The first electron miniband of a nonpolar ZnO/MgZnO superlattice with two layers in 4.5 nm

At zero in-plane momentum, an electron's envelope u(z) has H = −(d/dz) p (d/dz) + V, with p = (38.1/m) meV nm² for a relative mass m. These model layers repeat without end:

layer | material | d (nm) | V (meV) | m
1 | Mg0.3Zn0.7O | 0.5 | 420 | 0.3
2 | ZnO | 4 | 0 | 0.24

Enclose miniband 1 for all Bloch vectors, in meV.

All bounds are rounded outwards (lower ones down, upper ones up). Widths, gaps and percentages come from the printed bounds.

A free (Neumann) cut lets u jump, so it can only lower the levels. A hard (Dirichlet) one forces u = 0, and can only raise them. Neither leaves any dependence on the Bloch vector. Cutting all two interfaces leaves boxes with levels V + p(jπ/d)², from j = 0 if free and j = 1 if hard. Here p ≈ 127, 158.75 and pπ²/d² ≈ 5014, 97.9. Rounded outwards, the free levels start 0, 97 and the hard ones 98, 392.

Each level is certified by a count. A layer's solution with end values u and w gives ⟨H − E⟩ = a(u² + w²) − 2buw, where q = √(|E − V|/p), a = pq cot qd and b = pq/sin qd (hyperbolic if E < V). Adding these forms gives an exact Schur complement, a cyclic matrix in which neighbouring interfaces couple by −b (the last by +b if u is antiperiodic). So the levels below E number Σ ⌊qd/π⌋, over layers with E > V, plus that matrix's negative pivots (Wittrick–Williams).

By Floquet theory the bottom of miniband 1 is the first periodic level. At E = 32.4, with p and q unrounded in the later columns:

layer | E − V | q | qd | a | b
1 | −387.6 | 1.7470 | 0.873 | 315.54 | 224.36
2 | 32.4 | 0.4518 | 1.807 | −17.27 | 73.77

From the interface before layer 1, the diagonal is 298.27, 298.27 and the corner entry −298.13. These rounded entries have pivots 298, 0.28, of the same signs as the exact ones, so the count is 0 + 0 = 0 and the bottom is above 32.4.

The top of miniband 1 is the first antiperiodic level. At E = 74.6:

layer | E − V | q | qd | a | b
1 | −345.4 | 1.6491 | 0.825 | 309.12 | 227.35
2 | 74.6 | 0.6855 | 2.742 | −257.71 | 279.74

From the interface before layer 1, the diagonal is 51.41, 51.41 and the corner entry 52.39. These rounded entries have pivots 51.4, −2.0, of the same signs as the exact ones, so the count is 0 + 1 = 1 and the top is below 74.6.

Bisecting on the same count gives the levels for each choice of cut:

cut at | bottom ≥ | top ≤ | excess over the last row's width | time
every interface | 0 | 98 | 133% | –
middle of layer 1 only | 32.43 | 74.57 | none to these digits | 44 ms on average
middle of layer 2 only | 32 | 153 | 187% | –
no cut | 32.43 | 74.57 | – | 32 ms

With no cut, the bottom is also at most 32.44 and the top at least 74.56, so the width lies in [42.12, 42.14]. Miniband 2 starts in [152.64, 152.65], so the gap above lies in [78.07, 78.09].